Magnetization curves of an Ising model on the pyrochlore lattice, with J₁, J₂, J₃, J₄ and J₅

The infinite pyrochlore lattice has sites (0,0,0), (1,1,0), (1,0,1), (0,1,1), repeated with periods (2,2,0), (2,0,2) and (0,2,2), with metric R² = x² + y² + z². Each site has a spin σ = ±1, and H = Σ J σᵢσⱼ, counting each pair once, with couplings labelled by symmetry class.

class | R² | example | pairs per site
1 | 2 | (0,0,0) to (1,1,0) | 3
2 | 6 | (0,0,0) to (2,−1,1) | 6
3 | 8 | (0,0,0) to (−2,2,0), no site at its midpoint | 3
4 | 10 | (0,0,0) to (−3,1,0) | 6
5 | 14 | (0,0,0) to (3,2,1) | 12

Bound the least energy per site E₀ at each magnetization M from 0 to 1, for (J₁, J₂, J₃, J₄, J₅) = (6, 3, −4, −4, 2), (20, −5, 11, −2, −3) and (20, 9, 2, 2, 4).

With spatial averages M = ⟨σ⟩ and C = ⟨σᵢσⱼ⟩, the energy per site is E = 3J₁C₁ + 6J₂C₂ + 3J₃C₃ + 6J₄C₄ + 12J₅C₅. An inequality that holds in every state of a small cluster can be averaged over all the cluster's symmetry images. That makes it a linear constraint on these moments in any configuration, periodic or not. Below, a, b, c, … are the values on a cluster's sites, in order, and brackets give the classes of their pairs. Coexisting domains of two structures attain the chord between their points (M, E). Kanamori's method proves a chord to be E₀ by writing E minus the chord as a sum of nonnegative terms.

For (6, 3, −4, −4, 2), E = 18C₁ + 18C₂ − 12C₃ − 24C₄ + 24C₅. A search of periodic cells suggests these structures, with moments (M, C₁, C₂, C₃, C₄, C₅):
I: σ = −1 only where z ≡ 0 mod 2 (4-site cell); (0, −1/3, −1/3, 1, −1/3, −1/3); E = −24
II: σ = −1 only where x + y − z ≡ 2 mod 4 (4-site cell); (1/2, 0, 0, 1, 0, 0); E = −12
III: σ = +1 everywhere; (1, 1, 1, 1, 1, 1); E = 24

On the tetrahedron a (0,0,0), b (2,3,1), c (3,1,2), d (1,2,3) [bc, bd, cd in class 2; ab, ac, ad in 5], ⟨(a+b+c+d−1)²⟩ = 5 − 8M + 6C₂ + 6C₅ ≥ 1, as the sum is odd, so L₁ = 2 − 4M + 3C₂ + 3C₅ ≥ 0.
On the tetrahedron a (2,1,−1), b (−1,−1,0), c (0,0,0), d (1,0,1) [bc, cd in 1; ac, ad, bd in 2; ab in 5], ⟨(a+b+c+d−1)²⟩ = 5 − 8M + 4C₁ + 6C₂ + 2C₅ ≥ 1, so L₂ = 2 − 4M + 2C₁ + 3C₂ + C₅ ≥ 0.
On a (1,0,−3), b (2,−2,0), c (3,−1,0), d (0,0,0), e (1,1,0), add these lines, whose means follow the arrows:
  bc + de → 2C₁
  −(bd + ce) → −2C₃
  −(ad + ae + be + cd) → −4C₄
  ab + ac → 2C₅
Over 2⁵ states the least sum is −2, so L₃ = 1 + C₁ − C₃ − 2C₄ + C₅ ≥ 0.
Chord I–II is exact, as E − (24M − 24) = 3L₁ + 3L₂ + 12L₃ ≥ 0.
On (0,0,0), (3,2,1) [in class 5], L₄ = ⟨(1−a)(1−b)⟩ = 1 − 2M + C₅ ≥ 0.
On (0,0,0), (2,−1,1) [in class 2], L₅ = ⟨(1−a)(1−b)⟩ = 1 − 2M + C₂ ≥ 0.
On (0,0,0), (1,1,0) [in class 1], L₆ = ⟨(1−a)(1−b)⟩ = 1 − 2M + C₁ ≥ 0.
Chord II–III is exact, as E − (72M − 48) = 12L₃ + 12L₄ + 18L₅ + 6L₆ ≥ 0.

So in a field, with energy E − hM, M = 0 for 0 < h < 24, M = 1/2 for 24 < h < 72 and M = 1 for h > 72. A linear program at fixed M also bounds E₀, starting from the range that the one-site moment leaves each term alone (Fréchet's inequalities). The table gives its bound at the M of I and II as larger clusters are admitted, and the worst gap there, relative to the 24 by which I beats a random arrangement with the same M, which has E = 0.

M | 0 | 1/2 | gap
each term alone (Fréchet) | −96 | −36 | 300%
plus L on ≤ 4 sites | −72 | −36 | 200%
plus L on ≤ 5 sites | −24 | −12 | 0

For (20, −5, 11, −2, −3), E = 60C₁ − 30C₂ + 33C₃ − 12C₄ − 36C₅. The candidates are:
IV: σ = −1 only where 2x + y ≡ 0, 3 mod 4 (8-site cell); (0, −1/3, 1/3, −1/3, −1/3, 1/3); E = −49
V: σ = −1 only at (0,0,0), (2,3,1), (3,1,2), (1,2,3), with periods (4,0,0), (0,4,0), (0,0,4) (16-site cell); (1/2, 0, 1/2, 0, 0, 1/2); E = −33
III: M = 1, E = 15

On (0,0,0), (3,2,1), (1,2,3) [bc in 3; ab, ac in 5], (b+c−a)² ≥ 1 gives L₇ = 1 + C₃ − 2C₅ ≥ 0.
On (0,0,0), (1,1,0), (2,−1,1) [ab in 1; ac, bc in 2], (a+b−c)² ≥ 1 gives L₈ = 1 + C₁ − 2C₂ ≥ 0.
On (0,0,0), (1,1,0), (3,−2,1) [ab in 1; ac, bc in 5], (a+b−c)² ≥ 1 gives L₉ = 1 + C₁ − 2C₅ ≥ 0.
On the rectangle a (2,−2,0), b (3,−1,0), c (0,0,0), d (1,1,0) [ab, cd in 1; ac, bd in 3; ad, bc in 4], ⟨(a+b+c+d−1)²⟩ = 5 − 8M + 4C₁ + 4C₃ + 4C₄ ≥ 1, so L₁₀ = 1 − 2M + C₁ + C₃ + C₄ ≥ 0.
On a (3,0,−1), b (0,0,0), c (1,1,0), d (0,1,1), e (3,2,1), add:
  bc + bd + cd → 3C₁
  −(ac + ce) → −2C₂
  ae → C₃
  −(ab + de) → −2C₄
  −(ad + be) → −2C₅
Over 2⁵ states the least sum is −2, so L₁₁ = 2 + 3C₁ − 2C₂ + C₃ − 2C₄ − 2C₅ ≥ 0.
Chord IV–V is exact, as E − (32M − 49) = 3L₇ + L₈ + L₉ + 16L₁₀ + 14L₁₁ ≥ 0.
On (0,0,0), (−2,2,0) [in class 3], L₁₂ = ⟨(1−a)(1−b)⟩ = 1 − 2M + C₃ ≥ 0.
Chord V–III is exact, as E − (96M − 81) = 33L₆ + 12L₇ + 9L₈ + 6L₁₁ + 15L₁₂ ≥ 0.
So M = 0 for 0 < h < 32, M = 1/2 for 32 < h < 96 and M = 1 for h > 96. At M = 0 the linear program's bound, with Fréchet's inequalities always kept, drops from −49 to −53 without L₇, −351/7 without L₈, −51 without L₉, −81 without L₁₀ and −259/3 without L₁₁. No other single L matters there.

For (20, 9, 2, 2, 4), E = 60C₁ + 54C₂ + 6C₃ + 12C₄ + 48C₅. The candidates are:
I: M = 0, E = −52
VI: σ = −1 only at (0,0,0), (0,1,1), (0,2,2), (0,3,3), (0,1,5), with periods (2,0,2), (0,4,0), (−2,2,4) (12-site cell); (1/6, −2/9, −2/9, 2/3, −2/9, −2/9); E = −104/3
VII: σ = −1 only at (0,0,0), (1,1,0), (1,3,2), (1,1,4), with periods (2,0,2), (0,4,0), (−2,2,4) (12-site cell); (1/3, −1/9, −1/9, 2/3, −1/9, −1/9); E = −46/3
II: M = 1/2, E = 6
VIII: σ = −1 only where 5x − 3y + z ≡ 0, 4 mod 12 (12-site cell); (2/3, 1/3, 1/3, 2/3, 1/3, 1/3); E = 62
IX: σ = −1 only where 5x + 3y + z ≡ 2 mod 12 (12-site cell); (5/6, 2/3, 2/3, 2/3, 2/3, 2/3); E = 120
III: M = 1, E = 180

On the tetrahedron a (−1,−1,0), b (0,0,0), c (1,0,1), d (0,1,1) [ab, bc, bd, cd in 1; ac, ad in 2], ⟨(a+b+c+d−1)²⟩ = 5 − 8M + 8C₁ + 4C₂ ≥ 1, so L₁₃ = 1 − 2M + 2C₁ + C₂ ≥ 0.
On the tetrahedron a (3,3,0), b (1,0,1), c (0,1,1), d (2,0,2) [bc, bd in 1; cd in 2; ab, ac, ad in 5], ⟨(a+b+c+d−1)²⟩ = 5 − 8M + 4C₁ + 2C₂ + 6C₅ ≥ 1, so L₁₄ = 2 − 4M + 2C₁ + C₂ + 3C₅ ≥ 0.
On a (3,−1,0), b (4,0,0), c (1,1,0), d (2,2,0), e (2,−1,1), f (1,0,1), g (4,1,1), k (3,2,1), add:
  −(a + b + c + d + e + f + g + k) → −8M
  ab + ae + bg + cd + cf + dk + ef + gk → 8C₁
  af + ag + be + bk + ce + ck + df + dg → 8C₂
  ac + bd + eg + fk → 4C₃
  ad + ak + bc + bf + cg + de + ek + fg → 8C₄
Over 2⁸ states the least sum is −4, so L₁₅ = 1 − 2M + 2C₁ + 2C₂ + C₃ + 2C₄ ≥ 0.
Chord I–VI is exact, as E − (104M − 52) = 6L₁ + 14L₁₃ + 10L₁₄ + 6L₁₅ ≥ 0.
On the tetrahedron a (3,1,−2), b (0,3,−1), c (0,0,0), d (3,2,1) [ad, bc in 4; ab, ac, bd, cd in 5], ⟨(a+b+c+d−1)²⟩ = 5 − 8M + 4C₄ + 8C₅ ≥ 1, so L₁₆ = 1 − 2M + C₄ + 2C₅ ≥ 0.
On a (1,1,0), b (2,2,0), c (1,0,1), d (0,1,1), e (3,2,1), f (2,3,1), g (2,0,2), k (3,1,2), l (0,2,2), m (1,3,2), o (2,1,3), p (1,2,3), add:
  −3(a + b + c + d + e + f + g + k + l + m + o + p) → −36M
  ab + ac + ad + be + bf + cd + cg + dl + ef + ek + fm + gk + go + ko + lm + lp + mp + op → 18C₁
  ae + af + ag + al + bc + bd + bk + bm + ck + cl + co + dg + dm + dp + eg + em + eo + fk + fl + fp + gp + kp + lo + mo → 24C₂
  ak + am + bg + bl + ce + cp + df + do + ep + fo + gl + km → 12C₃
  ao + ap + bo + bp + cf + cm + de + dk + el + fg + gm + kl → 12C₄
Over 2¹² states the least sum is −10, so L₁₇ = 5 − 18M + 9C₁ + 12C₂ + 6C₃ + 6C₄ ≥ 0.
Chord VI–VII is exact, as E − (116M − 54) = (11/2)L₁ + 19L₁₃ + (13/2)L₁₄ + 6L₁₆ + L₁₇ ≥ 0.
On the sites of L₁₅, add:
  −3(a + b + c + d + e + f + g + k) → −24M
  ab + ae + bg + cd + cf + dk + ef + gk → 8C₁
  af + ag + be + bk + ce + ck + df + dg → 8C₂
  ac + bd + eg + fk → 4C₃
  ad + ak + bc + bf + cg + de + ek + fg → 8C₄
Over 2⁸ states the least sum is −8, so L₁₈ = 2 − 6M + 2C₁ + 2C₂ + C₃ + 2C₄ ≥ 0.
Chord VII–II is exact, as E − (128M − 58) = 6L₁ + 14L₁₃ + 10L₁₄ + 6L₁₈ ≥ 0.
On the sites of L₁₅, add:
  −5(a + b + c + d + e + f + g + k) → −40M
  ab + ae + bg + cd + cf + dk + ef + gk → 8C₁
  af + ag + be + bk + ce + ck + df + dg → 8C₂
  ac + bd + eg + fk → 4C₃
  ad + ak + bc + bf + cg + de + ek + fg → 8C₄
Over 2⁸ states the least sum is −16, so L₁₉ = 4 − 10M + 2C₁ + 2C₂ + C₃ + 2C₄ ≥ 0.
Chord II–VIII is exact, as E − (336M − 162) = 48L₄ + 42L₅ + 48L₆ + 6L₁₉ ≥ 0.
On (0,0,0), (−3,1,0) [in class 4], L₂₀ = ⟨(1−a)(1−b)⟩ = 1 − 2M + C₄ ≥ 0.
On the sites of L₁₇, add:
  −9(a + b + c + d + e + f + g + k + l + m + o + p) → −108M
  ab + ac + ad + be + bf + cd + cg + dl + ef + ek + fm + gk + go + ko + lm + lp + mp + op → 18C₁
  ae + af + ag + al + bc + bd + bk + bm + ck + cl + co + dg + dm + dp + eg + em + eo + fk + fl + fp + gp + kp + lo + mo → 24C₂
  ak + am + bg + bl + ce + cp + df + do + ep + fo + gl + km → 12C₃
  ao + ap + bo + bp + cf + cm + de + dk + el + fg + gm + kl → 12C₄
Over 2¹² states the least sum is −46, so L₂₁ = 23 − 54M + 9C₁ + 12C₂ + 6C₃ + 6C₄ ≥ 0.
Chord VIII–IX is exact, as E − (348M − 170) = 48L₄ + 42L₅ + 51L₆ + 6L₂₀ + L₂₁ ≥ 0.
Chord IX–III is exact, as E − (360M − 180) = 48L₄ + 54L₅ + 60L₆ + 6L₁₂ + 12L₂₀ ≥ 0.
So M = 0 for 0 < h < 104, M = 1/6 for 104 < h < 116, M = 1/3 for 116 < h < 128, M = 1/2 for 128 < h < 336, M = 2/3 for 336 < h < 348, M = 5/6 for 348 < h < 360 and M = 1 for h > 360. At M = 0 the linear program's bound drops from −52 to −56 without L₁₄ and −54 without L₁₅. No other single L matters there.

The searches whose results were kept took 1 s, with candidate clusters and inequalities already listed.